Extended Bose–Hubbard model on the honeycomb lattice with second neighbours at fixed chemical potential: moment bootstrap

Each site of the infinite honeycomb lattice with second neighbours (short bonds to first and long bonds to second neighbours) holds any number of bosons, n = b†b. A site has 3 short bonds and 6 long bonds.
H = −Σ_short (b_i†b_j + h.c.) − ¼ Σ_long (b_i†b_j + h.c.) + 2 Σ_short n_i n_j + ½ Σ_long n_i n_j + 8 Σ n_i(n_i − 1) − 14 Σ n_i.
Bound e, the lowest energy per site over all particle numbers.

Bounds and proved ranges are rounded outwards (lower ends down, upper ends up). Gaps come from the rounded bounds.

For a first lower bound, dropping (b_i − b_j)†(b_i − b_j) ≥ 0 and n_i n_j ≥ 0 from every bond leaves 8n(n − 1) − (37/2)n on each site. For n = 0, 1, 2, … this convex function starts 0, −37/2, −21, −15/2, 22, so e ≥ −21.

Trial states give the upper bounds −10.08 from a mean-field product with ⟨n⟩ = 0.98 and |⟨b⟩| = 0.73; −10.20 from a product of clusters of 4 sites.

The bootstrap works with the moments of a large periodic lattice's ground state, which stays a ground state when averaged over the space group, complex conjugation and the global phase. Let 1 be a neighbour of site 0 across a short bond and 2 be a neighbour across a long bond, and average over the choices. Then
e = −14⟨n⟩ + 8⟨b†²b²⟩ − 3⟨b₀†b₁⟩ − (3/2)⟨b₀†b₂⟩ + 3⟨n₀n₁⟩ + (3/2)⟨n₀n₂⟩.
Minimizing this under constraints that the ground state obeys gives a lower bound. For any operators O, the matrix ⟨O†O′⟩ is positive (positivity), and ⟨[H, O]⟩ = 0 (stationarity). As no O can lower the energy, the matrix G(O, O′) = ½⟨O†[H, O′] + O′†[H, O]⟩ is positive too (stability). For example,
G(b, b) = 14⟨n⟩ − 16⟨b†²b²⟩ + 3⟨b₀†b₁⟩ + (3/2)⟨b₀†b₂⟩ − 6⟨n₀n₁⟩ − 3⟨n₀n₂⟩
G(b†, b†) = −14 + 27⟨n⟩ + 16⟨b†²b²⟩ − 3⟨b₀†b₁⟩ − (3/2)⟨b₀†b₂⟩ + 6⟨n₀n₁⟩ + 3⟨n₀n₂⟩
G(n, n) = 3⟨b₀†b₁⟩ + (3/2)⟨b₀†b₂⟩
G(b², b²) = 12⟨b†²b²⟩ − 32⟨b†³b³⟩ + 6⟨b₀†²b₀b₁⟩ + 3⟨b₀†²b₀b₂⟩ − 12⟨b₀†²b₁†b₀²b₁⟩ − 6⟨b₀†²b₂†b₀²b₂⟩
G(b†b², b†b²) = −2⟨b†²b²⟩ − 34⟨b†³b³⟩ − 16⟨b†⁴b⁴⟩ + 6⟨b₀†²b₀b₁⟩ + 3⟨b₀†²b₀b₂⟩ − 6⟨b₀†²b₁†b₀²b₁⟩ − 3⟨b₀†²b₂†b₀²b₂⟩ + 3⟨b₀†³b₀²b₁⟩ + (3/2)⟨b₀†³b₀²b₂⟩ − 6⟨b₀†³b₁†b₀³b₁⟩ − 3⟨b₀†³b₂†b₀³b₂⟩
G(b†², b†²) = −24 + 180⟨n⟩ + 180⟨b†²b²⟩ + 32⟨b†³b³⟩ − 12⟨b₀†b₁⟩ − 6⟨b₀†b₂⟩ + 48⟨n₀n₁⟩ + 24⟨n₀n₂⟩ − 6⟨b₀†²b₀b₁⟩ − 3⟨b₀†²b₀b₂⟩ + 12⟨b₀†²b₁†b₀²b₁⟩ + 6⟨b₀†²b₂†b₀²b₂⟩
G(b, b†b²) = −2⟨b†²b²⟩ − 16⟨b†³b³⟩ + 3⟨b₀†²b₀b₁⟩ + (3/2)⟨b₀†²b₀b₂⟩ − 6⟨b₀†²b₁†b₀²b₁⟩ − 3⟨b₀†²b₂†b₀²b₂⟩

The first rung is positivity for the operators 1, b₀², b₀³, and b, b† and n on site 0 and its 9 neighbours. Later rungs add stationarity and stability, which grow with the moments in use, and these groups of operators with their adjoints (not counting any that the first rung has):
hops (18 operators): b_i†b_j, n_j on bonds at site 0
cubics (92 operators): b_i, n_i b_i, n_i b_j, b_i†b_j² on the hops' bonds
pairs (37 operators): b_i², b_i b_j there
quartics (55 operators): b_i†²b_i², b_i†²b_i b_j, n_i n_j there
integers: ⟨O†(n₀ − m)(n₀ − m − 1)O′⟩ is positive, for m = 0…3 and O of degree 2 or less
Each dual certificate is checked in interval arithmetic. Its residual is controlled by a priori bounds ⟨b†ᵏbᵏ⟩ ≤ 2.2, 2.5, 1.9, 1.1, … for k = 1, 2, …, which follow from G(bᵏ, bᵏ) ≥ 0.

Each row keeps the earlier constraints. Where there was a choice, the first column shows the gap that each candidate would leave, and the best was taken. Gaps to −10.20 are relative to the size of the best trial state's hopping energy, which is 2.44.
gap if added | added | moments | largest matrix | e ≥ | gap | seconds (other candidates excluded)
– | first rung | 15 | 11 | −14.05 | 158% | 0.04
– | stationarity and stability | 68 | 11 | −14.05 | 158% | 0.03
hops 38%, cubics 38%, pairs 158%, quartics 156%, integers 141% | hops | 452 | 29 | −11.12 | 38% | 0.4
cubics 24%, pairs 27%, quartics 23%, integers 38% | quartics | 1034 | 84 | −10.75 | 23% | 3
cubics 19%, pairs 21%, integers 20% | cubics | 3357 | 84 | −10.66 | 19% | 52
pairs 18%, integers 18% | integers | 3357 | 84 | −10.64 | 18% | 50
– | pairs | 3361 | 84 | −10.64 | 18% | 60
The last rung has 97 stationarity equations. Its gap is 27% without stability, 23% without hops, 20% without quartics, 19% without cubics and still 18% without any one of integers, pairs or stationarity.

Some optimal moments of the first and last rungs follow. They are uncertified, and quantities at an optimum use their unrounded values. Extremizing a moment on the last rung, with the energy held below the best trial state's, proves a range for it. A dash marks a first-rung moment that isn't in e, or a range that wasn't calculated.
moment | first rung | last rung | proved range
⟨n⟩ | 1.06 | 0.98 | 0.87 to 1.09
⟨b†²b²⟩ | 0.06 | 0.21 | 0.06 to 0.36
⟨b₀†b₁⟩ | 1.06 | 0.62 | 0.32 to 0.75
⟨b₀†b₂⟩ | 1.060 | 0.565 | –
⟨n₀n₁⟩ | 1.124 | 0.915 | –
⟨b†³b³⟩ | – | 0.013 | –
At the last optimum, G(b, b†b²)² ≤ G(b, b) G(b†b², b†b²) reads 0.535² ≤ 4.79 × 0.830. The bounds leave open whether the density is exactly 1. In all, −10.64 ≤ e ≤ −10.20. Fitted to the last rung's moments, the operator A ≈ b₀ + 1.21n₀b₀ − 0.51 Σ_short b_j + 0.26 Σ_long b_j − 0.023n₀ Σ_short b_j + 0.011n₀ Σ_long b_j − 1.28 Σ_short n_j b_j + 0.11 Σ_long n_j b_j has ⟨A†A⟩ = 0.0034 before rounding, against 0.98 for its first term alone, so its square is a nearly tight constraint.

With stationarity, stability, hops, quartics and cubics added, at other chemical potentials:
coefficient of Σ n | e ≥ | trial state's e | ⟨n⟩
−6 | −3.97 | −3.61 | 0.52 to 0.79
−10 | −7.02 | −6.57 | 0.69 to 0.97
−18 | −14.85 | −14.38 | 0.98 to 1.26
−22 | −19.68 | −19.15 | 1.13 to 1.43